Barta and Temple with polynomials for a quadratic potential in a disc

(a) A particle in the unit disc, with ψ = 0 on the boundary, has H = −∇² + V with V = 2r² (ħ²/2m = 1). E₀ is its lowest energy with angular momentum ℓ = 1. Enclose E₀.
(b) As in (a), with V = 12r².
(c) As in (a), with V = 30r².

Bounds are rounded outwards (lower ones down, upper ones up), the second level without V is rounded down, and energy variances are rounded up. Gaps and percentages come from the rounded numbers as printed.

(a) Writing ψ = re^(iθ)f(r) makes f a radial function in 4 dimensions, with ∇²f = f″ + 3f′/r and weight r³.

If f > 0 inside, Barta's inequality gives E₀ ≥ inf U, where U = Hf/f.

For f = (1 − r²)(1 − r²/2) = 1 − 3r²/2 + r⁴/2, Hf = 12 − 10r² − 3r⁴ + r⁶, and
  (2 − r²)(U − 12) = 16r² − 2r⁴ = r²(16 − 2r²) ≥ 0
so E₀ ≥ 12.

For f = (1 − r²)(1 − 7r²/8 + 5r⁴/16) = 1 − 15r²/8 + 19r⁴/16 − 5r⁶/16, Hf = 15 − 53r²/2 + 45r⁴/4 + 19r⁶/8 − 5r⁸/8, and
  (1 − r)(1 + r)(16 − 14r² + 5r⁴)(U − 15) = 26r² − 105r⁴ + 113r⁶ − 10r⁸ = r²(r² − 1/2)²(103 − 10r²) + r²/4 + r⁴/2 ≥ 0
so E₀ ≥ 15.

Without V the second level of this sector is j² > 49, with j the second zero of the Bessel function of order 1. As
  V = 2r² ≥ 0
H's second level is E₁ ≥ 49 = ρ. If E₁ ≥ ρ, then (H − E₀)(H − ρ) ≥ 0, so a state of mean energy η < ρ and variance σ² gives Temple's bounds η − σ²/(ρ − η) ≤ E₀ ≤ η.

For f = 1 − 15r²/8 + 9r⁴/8 − r⁶/4, (H − 15)f = 25r²/8 − 69r⁴/8 + 6r⁶ − r⁸/2. Averaging over the normalized measure, ⟨rⁿ⟩ = 4/(n + 4). Then
  ‖f‖² = ⟨1 − 15r²/4 + 369r⁴/64 − 151r⁶/32 + 141r⁸/64 − 9r¹⁰/16 + r¹²/16⟩ = 1 − 5/2 + 369/128 − 151/80 + 47/64 − 9/56 + 1/64 = 379/4480
  (f, (H − 15)f) = ⟨25r²/8 − 927r⁴/64 + 411r⁶/16 − 1423r⁸/64 + 315r¹⁰/32 − 33r¹²/16 + r¹⁴/8⟩ = 25/12 − 927/128 + 411/40 − 1423/192 + 45/16 − 33/64 + 1/36 = 169/5760
  ‖(H − 15)f‖² = ⟨625r⁴/64 − 1725r⁶/32 + 7161r⁸/64 − 853r¹⁰/8 + 357r¹²/8 − 6r¹⁴ + r¹⁶/4⟩ = 625/128 − 345/16 + 2387/64 − 853/28 + 357/32 − 4/3 + 1/20 = 347/13440
so η = 15 + (169/5760)/(379/4480) = 52348/3411 and σ² = (347/13440)/(379/4480) − (1183/3411)² < 0.185. Thus E₀ ≥ 52348/3411 − 0.185/(49 − 52348/3411) > 15.3413.

So 15.3413 ≤ E₀ ≤ 15.3469, a gap of 0.038% of the kinetic energy (14.7). Numerically (uncertified) E₀ ≈ 15.34480. On the same scale the lower bounds 12.0000, 15.0000 and 15.3413 miss it by 23%, 2.3% and 0.024%, and the upper by 0.014%.

(b) For f = (1 − r²)(1 − r²/2) = 1 − 3r²/2 + r⁴/2, Hf = 12 − 18r⁴ + 6r⁶, and
  (2 − r²)(U − 12) = 36r² − 12r⁴ = r²(36 − 12r²) ≥ 0
so E₀ ≥ 12.

For f = (1 − r²)(1 − 6r²/5 + 3r⁴/5) = 1 − 11r²/5 + 9r⁴/5 − 3r⁶/5, Hf = 88/5 − 156r²/5 + 12r⁴/5 + 108r⁶/5 − 36r⁸/5, and
  (1 − r)(1 + r)(5 − 6r² + 3r⁴)(U − 52/3) = 4/3 + 104r²/3 − 144r⁴ + 160r⁶ − 36r⁸ = (r² − 7/12)²[r²(118 − 36r²) + 23/12] + 4(r² − 13/32)² + 145/6912 ≥ 0
so E₀ ≥ 52/3 > 17.333.

As
  V = 12r² ≥ 0
H's second level is E₁ ≥ 49 = ρ.

For f = 1 − 2r² + 4r⁴/3 − r⁶/3, (H − 19)f = −3 + 18r² − 100r⁴/3 + 67r⁶/3 − 4r⁸. Averaging over the normalized measure, ⟨rⁿ⟩ = 4/(n + 4). Then
  ‖f‖² = ⟨1 − 4r² + 20r⁴/3 − 6r⁶ + 28r⁸/9 − 8r¹⁰/9 + r¹²/9⟩ = 1 − 8/3 + 10/3 − 12/5 + 28/27 − 16/63 + 1/36 = 293/3780
  (f, (H − 19)f) = ⟨−3 + 24r² − 220r⁴/3 + 114r⁶ − 892r⁸/9 + 440r¹⁰/9 − 115r¹²/9 + 4r¹⁴/3⟩ = −3 + 16 − 110/3 + 228/5 − 892/27 + 880/63 − 115/36 + 8/27 = −127/3780
  ‖(H − 19)f‖² = ⟨9 − 108r² + 524r⁴ − 1334r⁶ + 17452r⁸/9 − 14696r¹⁰/9 + 6889r¹²/9 − 536r¹⁴/3 + 16r¹⁶⟩ = 9 − 72 + 262 − 2668/5 + 17452/27 − 29392/63 + 6889/36 − 1072/27 + 16/5 = 37/420
so η = 19 + (−127/3780)/(293/3780) = 5440/293 and σ² = (37/420)/(293/3780) − (127/293)² < 0.949. Thus E₀ ≥ 5440/293 − 0.949/(49 − 5440/293) > 18.535.

So 18.535 ≤ E₀ ≤ 18.567, a gap of 0.22% of the kinetic energy (14.8). Numerically (uncertified) E₀ ≈ 18.5456. On the same scale the lower bounds 12.000, 17.333 and 18.535 miss it by 44%, 8.2% and 0.072%, and the upper by 0.14%.

(c) For f = (1 − r²)(1 − 8r²/5 + r⁴) = 1 − 13r²/5 + 13r⁴/5 − r⁶, Hf = 104/5 − 162r²/5 − 30r⁴ + 78r⁶ − 30r⁸, and
  (1 − r)(1 + r)(5 − 8r² + 5r⁴)(U − 62/3) = 2/3 + 320r²/3 − 1256r⁴/3 + 1480r⁶/3 − 150r⁸ = r²(r² − 3/5)²(1591/6 − 150r²) + (289/6)r²(r² − 41/85)² + 2/3 ≥ 0
so E₀ ≥ 62/3 > 20.666.

As
  V = 30r² ≥ 0
H's second level is E₁ ≥ 49 = ρ.

For f = 1 − 9r²/4 + 7r⁴/4 − r⁶/2, (H − 24)f = −6 + 42r² − 171r⁴/2 + 129r⁶/2 − 15r⁸. Averaging over the normalized measure, ⟨rⁿ⟩ = 4/(n + 4). Then
  ‖f‖² = ⟨1 − 9r²/2 + 137r⁴/16 − 71r⁶/8 + 85r⁸/16 − 7r¹⁰/4 + r¹²/4⟩ = 1 − 3 + 137/32 − 71/20 + 85/48 − 1/2 + 1/16 = 31/480
  (f, (H − 24)f) = ⟨−6 + 111r²/2 − 381r⁴/2 + 2667r⁶/8 − 1323r⁸/4 + 1515r¹⁰/8 − 117r¹²/2 + 15r¹⁴/2⟩ = −6 + 37 − 381/4 + 2667/20 − 441/4 + 1515/28 − 117/8 + 5/3 = −1/840
  ‖(H − 24)f‖² = ⟨36 − 504r² + 2790r⁴ − 7956r⁶ + 51633r⁸/4 − 24579r¹⁰/2 + 26901r¹²/4 − 1935r¹⁴ + 225r¹⁶⟩ = 36 − 336 + 1395 − 15912/5 + 17211/4 − 24579/7 + 26901/16 − 430 + 45 = 211/560
so η = 24 + (−1/840)/(31/480) = 5204/217 and σ² = (211/560)/(31/480) − (4/217)² < 5.84. Thus E₀ ≥ 5204/217 − 5.84/(49 − 5204/217) > 23.748.

So 23.748 ≤ E₀ ≤ 23.982, a gap of 1.5% of the kinetic energy (15.5). Numerically (uncertified) E₀ ≈ 23.8533. On the same scale the lower bounds 20.666 and 23.748 miss it by 21% and 0.68%, and the upper by 0.83%.